Contact forces on a line: energy bounds for AAAABBB with masses 1 : 6

Particles on a continuous line, at zero total momentum, have H = Σpᵢ²/2mᵢ − Σgᵢⱼ δ(xᵢ − xⱼ), with ħ = 1, masses m_A = 1 and m_B = 6, and couplings g_AA = 1, g_AB = 1 and g_BB = 0. Like particles are bosons. Bound the bottom E of the spectrum of AAAABBB, and test its stability.

Bounds given as decimals are rounded outwards (lower ones down, upper ones up), and decimal values of ε down. Percentages come from the printed numbers.

Pairs. If the kinetic energy is shared out as Σaᵢⱼpᵢⱼ², with pᵢⱼ conjugate to xᵢ − xⱼ, each attractive pair contributes at least −g²/4a. With μ the reduced mass, the naive a = 1/(12μ) drops the pairs' overall motion, and Hall and Post's a = (mᵢ + mⱼ)/(2μΣm) does not. Their optimized version also mixes spectators' momenta into each pᵢⱼ (particles are numbered alphabetically). Percentages are gaps to the best upper bound, relative to its size.
The attractive pairs AA and AB get a = (1/6, 7/72) and E ≥ 6 × (−3/2) + 12 × (−18/7) = −279/7 (132%), or a = (1/11, 49/264) and E ≥ 6 × (−11/4) + 12 × (−66/49) = −3201/98 (90%). With p₁₂ = (p₁ − p₂)/2 and p₁₅ = (p₁ − p₅)/2 − (23/118)(p₂ + p₃ + p₄) − (10/59)(p₆ + p₇), the shares can be a = (0.2239, 0.1905), rounded down, and E ≥ −22.45 (31%).

Orderings. Cut space into the orderings of the particles, and split each contact's g into shares y and y′ for the two orderings that meet there. In one ordering, give the particles numbers u that step up by y from left to right. Completing the squares |∂ᵢΨ + 2mᵢuᵢΨ|², with Σmu shifted to 0, absorbs those shares and leaves the energy ε = −2[Σmu² − (Σmu)²/Σm], so E ≥ min ε. One choice is y = g/2. Another is Barta's, 2mᵢuᵢ = −∂ᵢ ln ψ for ψ = exp(−Σκᵢⱼ|xᵢ − xⱼ|) with κ = μg, and then ε is ψ's local energy. Mirror images are counted together.
Here κ = 1/2 (AA), 6/7 (AB) and 0 (BB).
ordering | ε for y = g/2 | 2mu from ψ | its ε
AAAABBB | −140/11 | −57/14, −43/14, −29/14, −15/14, 24/7, 24/7, 24/7 | −1829/98
AAABABB | −1025/44 | −57/14, −43/14, −29/14, 12/7, 9/14, 24/7, 24/7 | −1721/98
AAABBAB | −809/44 | −57/14, −43/14, −29/14, 12/7, 12/7, 33/14, 24/7 | −1901/98
AAABBBA | −305/44 | −57/14, −43/14, −29/14, 12/7, 12/7, 12/7, 57/14 | −2369/98
AABAABB | −325/11 | −57/14, −43/14, 0, −5/14, 9/14, 24/7, 24/7 | −1493/98
AABABAB | −1601/44 | −57/14, −43/14, 0, −5/14, 12/7, 33/14, 24/7 | −239/14
AABABBA | −761/44 | −57/14, −43/14, 0, −5/14, 12/7, 12/7, 57/14 | −2141/98
AABBAAB | −271/11 | −57/14, −43/14, 0, 0, 19/14, 33/14, 24/7 | −1733/98
AABBABA | −689/44 | −57/14, −43/14, 0, 0, 19/14, 12/7, 57/14 | −2201/98
AABBBAA | −5 | −57/14, −43/14, 0, 0, 0, 43/14, 57/14 | −2549/98
ABAAABB | −1745/44 | −57/14, −12/7, −19/14, −5/14, 9/14, 24/7, 24/7 | −1145/98
ABAABAB | −514/11 | −57/14, −12/7, −19/14, −5/14, 12/7, 33/14, 24/7 | −1325/98
ABAABBA | −274/11 | −57/14, −12/7, −19/14, −5/14, 12/7, 12/7, 57/14 | −1793/98
ABABAAB | −2021/44 | −57/14, −12/7, −19/14, 0, 19/14, 33/14, 24/7 | −1385/98
ABABABA | −34 | −57/14, −12/7, −19/14, 0, 19/14, 12/7, 57/14 | −1853/98
ABBAAAB | −1601/44 | −57/14, −12/7, −12/7, 5/14, 19/14, 33/14, 24/7 | −1325/98
BAAAABB | −590/11 | −24/7, −33/14, −19/14, −5/14, 9/14, 24/7, 24/7 | −677/98
BAAABAB | −2681/44 | −24/7, −33/14, −19/14, −5/14, 12/7, 33/14, 24/7 | −857/98
BAABAAB | −59 | −24/7, −33/14, −19/14, 0, 19/14, 33/14, 24/7 | −131/14
Halving is limited by BAAABAB, where u = (0, 1/2, 1, 3/2, 2, 5/2, 3) and E ≥ −2[351/4 − (71/2)²/22] = −2681/44 (255%). Barta's choice is limited by AABBBAA, and gives E ≥ −2549/98 (52%).

Best shares. Maximizing min ε, with y + y′ ≥ g at each contact, is a convex problem, whose solution is rounded here. The last column compares its multipliers with the orderings' probabilities in the best one-term trial state, each rounded so that they add up to 1.
ordering | y | ε | probability
AAAABBB | 0.5, 0.5, 0.5, 0.77, 0, 0 | −17.63 | 0.047 / 0.044
AAABABB | 0.5, 0.5, 0.97, 0.23, 0.16, 0 | −17.70 | 0.051 / 0.047
AAABBAB | 0.5, 0.5, 0.99, 0, 0.84, −0.42 | −17.74 | 0.060 / 0.056
AAABBBA | 0.5, 0.5, 1, 0, 0, 1.42 | −17.68 | 0.108 / 0.087
AABAABB | 0.5, 1.18, 0.03, 0.5, 0.18, 0 | −17.58 | 0.044 / 0.047
AABABAB | 0.5, 1.19, 0.01, 0.36, 0.82, −0.43 | −17.59 | 0.055 / 0.056
AABABBA | 0.5, 1.19, 0, 0.39, 0, 1.43 | −17.63 | 0.105 / 0.086
AABBAAB | 0.5, 1.21, 0, 0.64, 0.5, −0.41 | −17.64 | 0.054 / 0.059
AABBABA | 0.5, 1.21, 0, 0.61, −0.21, 1.41 | −17.67 | 0.111 / 0.091
AABBBAA | 0.5, 1.21, 0, 0, 1.21, 0.5 | −17.56 | 0.068 / 0.052
ABAAABB | 1.41, −0.18, 0.5, 0.5, 0.19, 0 | −17.70 | 0.030 / 0.041
ABAABAB | 1.41, −0.19, 0.5, 0.38, 0.81, −0.43 | −17.65 | 0.038 / 0.048
ABAABBA | 1.4, −0.19, 0.5, 0.41, 0, 1.43 | −17.65 | 0.076 / 0.074
ABABAAB | 1.41, −0.21, 0.58, 0.62, 0.5, −0.41 | −17.80 | 0.040 / 0.051
ABABABA | 1.41, −0.21, 0.59, 0.59, −0.21, 1.41 | −17.68 | 0.042 / 0.039
ABBAAAB | 1.43, 0, 0.42, 0.5, 0.5, −0.4 | −17.61 | 0.034 / 0.048
BAAAABB | −0.41, 0.5, 0.5, 0.5, 0.2, 0 | −17.59 | 0.012 / 0.026
BAAABAB | −0.41, 0.5, 0.5, 0.4, 0.8, −0.43 | −17.68 | 0.016 / 0.031
BAABAAB | −0.41, 0.5, 0.6, 0.6, 0.5, −0.41 | −17.71 | 0.009 / 0.017
So E ≥ −17.80, and with six decimals in y, E ≥ −17.66 (3.0%, 0.2 s).

Upper bounds. The state exp(−Σ c × gap between neighbours) is continuous if each rate c depends only on the two groups that the gap separates, and an ordering then has weight Π1/c, as does its mirror image.
Barta's ψ has c = 57/14 (A|AAABBB), 24/7 (B|AAAABB), 50/7 (AA|AABBB), 81/14 (AB|AAABB), 48/7 (BB|AAAAB), 129/14 (AAA|ABBB), 50/7 (AAB|AABB), 15/2 (ABB|AAAB) and 72/7 (BBB|AAAA), and the weighted mean of its ε gives E ≤ −15.46. Rates (3.7, 5.7, 6.6, 7.6, 9, 8.7, 8.8, 9.3, 10) give −17.01, and a sum of six such terms gives −17.15 (5.8 s).

Result. The same method bounds the fragments, whose energies are the break-up thresholds. For the whole cluster, −17.66 ≤ E ≤ −17.15. The thresholds obey E(AAAABB) ≥ −11.60, E(AAABBB) ≥ −10.61, E(AAABB) + E(AB) ≥ −7.12 and E(AAAAB) + E(BB) ≥ −6.47, and the rest are no lower than the last, so AAAABBB is stable by at least 5.5.